Sharing out the kinetic energy in H₇⁶⁺ as a piece of the triangular lattice

Nuclei 1–7, each of charge 1, are fixed in the xy plane at (0,1), (1,0), (2,1), (3,2), (4,1), (5,0) and (6,1), with x in units of 0.4 and y in units of 0.4√3. An electron in ℝ³, at distances r₁, …, r₇ from them, has H = −½Δ − 1/r₁ − … − 1/r₇ in atomic units. How well do fragments of fewer than 7 nuclei bound its ground energy E from below?

Bounds are rounded outwards (lower ones down, upper ones up). Gaps, and the percentages of them closed, come from the printed bounds.

The point group C₂v makes the sites within {1,7}, {2,6} and {3,5} equivalent. The distances are
site | to 1 | to 2 | to 3 | to 4 | to 5 | to 6 | to 7
1 | 0 | 0.8 | 0.8 | 1.39 | 1.6 | 2.12 | 2.4
2 | 0.8 | 0 | 0.8 | 1.6 | 1.39 | 1.6 | 2.12
3 | 0.8 | 0.8 | 0 | 0.8 | 0.8 | 1.39 | 1.6
4 | 1.39 | 1.6 | 0.8 | 0 | 0.8 | 1.6 | 1.39

If H is an average of Hamiltonians with charges on fewer sites, E is at least the average of their ground energies, since H's ground state is a trial state for each of these fragments. If each fragment's weight is shared among its images under C₂v, it's enough to match the total charges 2 on {1,7}, 2 on {2,6}, 2 on {3,5} and 1 on {4}. Single atoms do best with charge 7 each and the weights 2/7, 2/7, 2/7 and 1/7, which gives E ≥ −24.5. For more sites, a search with linear programs picks weights, and charges in steps of 0.5. Beyond pairs it skips some sets of sites, favouring the most spread out. Pairs are certified in spheroidal coordinates, larger fragments by Birman–Schwinger.

With nearest-neighbour pairs:
−½Δ − 3.5/r₁ − 3.5/r₂ (sites 0.8 apart) ≥ −11.54, weight 3/7
−½Δ − 3.5/r₁ − 3.5/r₃ (sites 0.8 apart) ≥ −11.54, weight 1/7
−½Δ − 3.5/r₂ − 3.5/r₃ (sites 0.8 apart) ≥ −11.54, weight 1/7
−½Δ − 3.5/r₃ − 3.5/r₄ (sites 0.8 apart) ≥ −11.54, weight 2/7
The charges add up: (3/7)(3.5) + (1/7)(3.5) = 2 on {1,7}; (3/7)(3.5) + (1/7)(3.5) = 2 on {2,6}; (1/7)(3.5) + (1/7)(3.5) + (2/7)(3.5) = 2 on {3,5}; (2/7)(3.5) = 1 on {4}. So E ≥ −(3/7)(11.54) − (1/7)(11.54) − (1/7)(11.54) − (2/7)(11.54) ≥ −11.54.

With all pairs:
−½Δ − 3.5/r₁ − 3.5/r₅ (sites 1.6 apart) ≥ −8.51, weight 3/7
−½Δ − 3.5/r₁ − 3.5/r₆ (sites 2.12 apart) ≥ −7.83, weight 1/7
−½Δ − 3.5/r₂ − 3.5/r₄ (sites 1.6 apart) ≥ −8.51, weight 2/7
−½Δ − 3.5/r₂ − 3.5/r₅ (sites 1.39 apart) ≥ −8.99, weight 1/7
The charges add up: (3/7)(3.5) + (1/7)(3.5) = 2 on {1,7}; (1/7)(3.5) + (2/7)(3.5) + (1/7)(3.5) = 2 on {2,6}; (3/7)(3.5) + (1/7)(3.5) = 2 on {3,5}; (2/7)(3.5) = 1 on {4}. So E ≥ −(3/7)(8.51) − (1/7)(7.83) − (2/7)(8.51) − (1/7)(8.99) ≥ −8.49.

With triples:
−½Δ − 2.5/r₁ − 1.5/r₃ − 2.5/r₅ (sites 0.8, 1.6, 0.8 apart) ≥ −7.37, weight 4/11
−½Δ − 1.5/r₁ − 2/r₃ − 2.5/r₇ (sites 0.8, 2.4, 1.6 apart) ≥ −5.49, weight 1/11
−½Δ − 2/r₁ − 2.5/r₃ − 3/r₇ ≥ −7.64, weight 8/55
−½Δ − 2.5/r₂ − 2.5/r₄ − 2.5/r₆ (sites 1.6, 1.6, 1.6 apart) ≥ −6.87, weight 2/5
The charges add up: (4/11)(2.5) + (1/11)(4) + (8/55)(5) = 2 on {1,7}; (2/5)(5) = 2 on {2,6}; (4/11)(4) + (1/11)(2) + (8/55)(2.5) = 2 on {3,5}; (2/5)(2.5) = 1 on {4}. So E ≥ −(4/11)(7.37) − (1/11)(5.49) − (8/55)(7.64) − (2/5)(6.87) ≥ −7.04.

With quadruples:
−½Δ − 2/r₁ − 1.5/r₂ − 2/r₅ − 1.5/r₆ (sites 0.8, 1.6, 2.12, 1.39, 1.6, 0.8 apart) ≥ −6.56, weight 2/43
−½Δ − 2/r₁ − 1/r₃ − 1.5/r₅ − 1.5/r₆ (sites 0.8, 1.6, 2.12, 0.8, 1.39, 0.8 apart) ≥ −5.59, weight 14/43
−½Δ − 2/r₁ − 1.5/r₄ − 1/r₅ − 2/r₆ (sites 1.39, 1.6, 2.12, 0.8, 1.6, 0.8 apart) ≥ −5.69, weight 2/43
−½Δ − 2.5/r₁ − 2/r₄ − 1.5/r₅ − 2/r₆ ≥ −7.62, weight 20/43
−½Δ − 1.5/r₂ − 1.5/r₃ − 1.5/r₅ − 1.5/r₆ (sites 0.8, 1.39, 1.6, 0.8, 1.39, 0.8 apart) ≥ −6.11, weight 5/43
The charges add up: (2/43)(2) + (14/43)(2) + (2/43)(2) + (20/43)(2.5) = 2 on {1,7}; (2/43)(3) + (14/43)(1.5) + (2/43)(2) + (20/43)(2) + (5/43)(3) = 2 on {2,6}; (2/43)(2) + (14/43)(2.5) + (2/43)(1) + (20/43)(1.5) + (5/43)(3) = 2 on {3,5}; (2/43)(1.5) + (20/43)(2) = 1 on {4}. So E ≥ −(2/43)(6.56) − (14/43)(5.59) − (2/43)(5.69) − (20/43)(7.62) − (5/43)(6.11) ≥ −6.65.

All 7 nuclei together, with 12 Sturmian shells each, give −6.2983 ≤ E ≤ −6.2944 in 2.3 s. Gaps are measured from −6.2944.
fragments | site sets tried | lower | gap/(−E) | previous gap closed | added time
atoms | 4 | −24.5 | 289% | – | –
nearest-neighbour pairs | 5 | −11.54 | 83% | 71% | 80 ms
all pairs | 12 | −8.49 | 35% | 58% | 0.3 s
triples | 12 | −7.04 | 12% | 66% | 7.4 s
quadruples | 9 | −6.65 | 5.6% | 52% | 24 s

By weight, the chosen pairs are 1.64 apart, against 1.30 over all 21 pairs. Searching again without one pair and its equivalents takes −8.49 to −8.80 for {1,5}, −8.76 for {2,4}, −8.51 for {1,6} and −8.51 for {2,5}. The pair bound lets each fragment choose its own state, with these uncertified moments:
state | ⟨−½Δ⟩ | ⟨1/r⟩ at 1,7 | ⟨1/r⟩ at 2,6 | ⟨1/r⟩ at 3,5 | ⟨1/r⟩ at 4
{1,5}, charges 3.5, 3.5 | 5.53 | 2.01 | – | 2.01 | –
{1,6}, charges 3.5, 3.5 | 5.89 | 1.96 | 1.96 | – | –
{2,4}, charges 3.5, 3.5 | 5.53 | – | 2.01 | – | 2.01
{2,5}, charges 3.5, 3.5 | 5.39 | – | 2.05 | 2.05 | –
all 7 | 1.8 | 0.895 | 0.981 | 1.56 | 1.21
On average they pay 5.56 of kinetic energy for 14.1 of attraction, where the real state pays 1.8 for 8.1.

The nuclei repel by at least 18.62, so the −11.54 from nearest-neighbour pairs, unlike the atoms' bound, puts this geometry above −0.5, the energy of hydrogen and 6 distant bare nuclei.